When does the finite-range well 3 − r² first bind in four dimensions, ℓ = 0? Pointwise and averaged bounds

Take H = −∇² − g v(r) (ħ = 1, mass ½) in the continuum in four dimensions, with v(r) = 3 − r² for r < 1 and v = 0 beyond. Bound states with ℓ = 0 appear at g = g₁, g₂, …. Write the radial function at zero energy as f, and bound g₁ by iterating from f₀ = 1. Compare the start 1 − 2r/3, and the case of ℓ = 1.

Bounds are rounded outwards (lower ones down, upper ones up), and Temple's parameter ρ is rounded down. Errors and gaps come from the printed numbers.

Let h = Gf be the bounded solution of −h″ − 3h′/r = v f on r ≤ 1 with h′(1) = −2h(1), which joins on to the radial function 1/r² outside. G has a positive kernel and eigenvalues 1/gⱼ, so g₁ lies between the extremes of f/Gf for any positive f (Collatz–Wielandt). Put fₙ₊₁ = Gfₙ.

v f₀ = 3 − r²
f₁ = 5/8 − 3r²/8 + r⁴/24
f₀/f₁ has its minimum 1/(5/8) = 8/5 = 1.6 at r = 0, and has its maximum 1/(7/24) = 24/7 ≈ 3.4286 at r = 1. Indeed f₀ − (8/5)f₁ = r²(9 − r²)/15 ≥ 0.
v f₁ = 15/8 − 7r²/4 + r⁴/2 − r⁶/24
f₂ = 37/128 − 15r²/64 + 7r⁴/96 − r⁶/96 + r⁸/1920
f₁/f₂ has its minimum (5/8)/(37/128) = 80/37 ≈ 2.1622 at r = 0, and has its maximum (7/24)/(113/960) = 280/113 ≈ 2.4779 at r = 1. Indeed f₁ − (80/37)f₂ = r²(117 − 103r² + 20r⁴ − r⁶)/888 ≥ 0.
v f₂ = 111/128 − 127r²/128 + 29r⁴/64 − 5r⁶/48 + 23r⁸/1920 − r¹⁰/1920
f₃ = 7177/57600 − 111r²/1024 + 127r⁴/3072 − 29r⁶/3072 + r⁸/768 − 23r¹⁰/230400 + r¹²/322560
f₂/f₃ has its minimum (37/128)/(7177/57600) = 16650/7177 ≈ 2.3199 at r = 0, and has its maximum (113/960)/(3181/64512) = 37968/15905 ≈ 2.3872 at r = 1. Then f₄ is found in the same way, but not written out.

G is symmetric, so aᵢ₊ⱼ = ∫₀¹ r³ v fᵢ fⱼ dr depends only on i + j, and each aₖ/aₖ₊₁ is a Rayleigh quotient above g₁.
a₀ = 3/4 − 1/6 = 7/12 ≈ 0.5833333
a₁ = 15/32 − 7/24 + 1/16 − 1/240 = 113/480 ≈ 0.2354167, a₀/a₁ = 280/113 ≈ 2.477876
a₂ = 111/512 − 127/768 + 29/512 − 1/96 + 23/23040 − 1/26880 = 3181/32256 ≈ 0.09861731, a₁/a₂ = 37968/15905 ≈ 2.387174
a₃ = 241391/5806080 ≈ 0.04157556, a₂/a₃ = 572580/241391 ≈ 2.372002
a₄ ≈ 0.01754891, a₃/a₄ ≈ 2.369125

Temple's inequality needs a number ρ ≤ g₂. Here Tr G = ∫₀¹ r v dr/2 = 5/8 = 0.625, so g₁ ≤ a₁/a₂ ≤ 2.388 gives g₂ ≥ 1/(5/8 − 1/2.388) ≥ 4.84. With ρ = 4.84, g₁ ≥ (ρaₖ₊₁ − aₖ)/(ρaₖ₊₂ − aₖ₊₁) if the numerator is positive, and k = 0 gives about 0.556083/0.241891. The row for fₙ gives the extremes of fₙ₋₁/fₙ, and then Temple's lower and Rayleigh's upper bound from the unrounded moments up to a₂ₙ, each pair with its relative gap.

iterate | least ratio | greatest | gap/g₁ | Temple | Rayleigh | gap/g₁
f₁ | 1.60 | 3.43 | 77% | 2.298 | 2.388 | 3.8%
f₂ | 2.16 | 2.48 | 14% | 2.3663 | 2.36913 | 0.12%
f₃ | 2.319 | 2.388 | 2.9% | 2.368332 | 2.368442 | 0.0046%
f₄ | 2.357 | 2.3721 | 0.64% | 2.3684095 | 2.3684141 | 0.00019%

A validated node count gives 2.36841286 < g₁ < 2.36841287, and g₂ ≈ 11.69. Measured from the middle of that interval, the last step divided the least ratio's error by 4.3 and Rayleigh's by 24. Knowing g₂ ≥ 11.6 would raise Temple's bound at f₂ to 2.368386, and cut its error from 0.089% to 0.0011%.

Starting instead from f₀ = 1 − 2r/3:
v f₀ = 3 − 2r − r² + 2r³/3
f₁ = 43/120 − 3r²/8 + 2r³/15 + r⁴/24 − 2r⁵/105
f₀/f₁ has an interior minimum just above 2.343 at r ≈ 0.61, and has its maximum 1/(43/120) = 120/43 ≈ 2.7907 at r = 0.
v f₁ = 43/40 − 89r²/60 + 2r³/5 + r⁴/2 − 4r⁵/21 − r⁶/24 + 2r⁷/105
f₂ = 634399/4233600 − 43r²/320 + 89r⁴/1440 − 2r⁵/175 − r⁶/96 + 4r⁷/1323 + r⁸/1920 − 2r⁹/10395
f₁/f₂ has an interior minimum just above 2.3663 at r ≈ 0.64, and has its maximum (43/120)/(634399/4233600) = 1517040/634399 ≈ 2.3913 at r = 0.
a₀ = 3/4 − 4/5 + 1/18 + 4/21 − 1/18 = 59/420 ≈ 0.1404762
a₁ = 43/160 − 43/300 − 89/360 + 25/126 + 7/240 − 11/189 + 43/5040 + 59/13860 − 1/945 = 98633/1663200 ≈ 0.05930315, a₀/a₁ = 233640/98633 ≈ 2.368781
a₂ ≈ 0.02503884, a₁/a₂ ≈ 2.368446
So a₁/a₂ gives g₁ ≤ 2.368447, an error of 0.0014% instead of 0.83%, and f₁/f₂ lies between 2.3663 and 2.392, a gap of 1.1% instead of 14%.

For ℓ = 1, the radial function is r f, −h″ − 5h′/r = v f with h′(1) = −4h(1), and aᵢ₊ⱼ = ∫₀¹ r⁵ v fᵢ fⱼ dr. From f₀ = 1:
v f₀ = 3 − r²
f₁ = 5/16 − r²/4 + r⁴/32
f₀/f₁ has its minimum 1/(5/16) = 16/5 = 3.2 at r = 0, and has its maximum 1/(3/32) = 32/3 ≈ 10.667 at r = 1. Indeed f₀ − (16/5)f₁ = r²(8 − r²)/10 ≥ 0.
v f₁ = 15/16 − 17r²/16 + 11r⁴/32 − r⁶/32
f₂ = 197/3072 − 5r²/64 + 17r⁴/512 − 11r⁶/1920 + r⁸/3072
f₁/f₂ has its minimum (5/16)/(197/3072) = 960/197 ≈ 4.8731 at r = 0, and has its maximum (3/32)/(53/3840) = 360/53 ≈ 6.7925 at r = 1. Indeed f₁ − (960/197)f₂ = r²(824 − 823r² + 176r⁴ − 10r⁶)/6304 ≥ 0.
a₀ = 1/2 − 1/8 = 3/8 = 0.375
a₁ = 5/32 − 17/128 + 11/320 − 1/384 = 53/960 ≈ 0.05520833, a₀/a₁ = 360/53 ≈ 6.792453
a₂ = 197/6144 − 917/24576 + 91/5120 − 43/10240 + 103/215040 − 1/49152 = 5037/573440 ≈ 0.008783831, a₁/a₂ = 94976/15111 ≈ 6.285223
a₃ = 176581/123863040 ≈ 0.001425615, a₂/a₃ = 1087992/176581 ≈ 6.161433
a₄ ≈ 0.0002327163, a₃/a₄ ≈ 6.125978
Tr G² = 47/1536 ≈ 0.030599 and g₁ ≤ a₁/a₂ ≤ 6.286 allow ρ = 13.7. Temple's quotient at f₂ is about 0.0107471/0.00176260, so the moments give 6.097 ≤ g₁ ≤ 6.126, while f₁/f₂ lies between 4.87 and 6.80. These gaps are 0.47% and 32% of the node count's g₁ ≈ 6.110.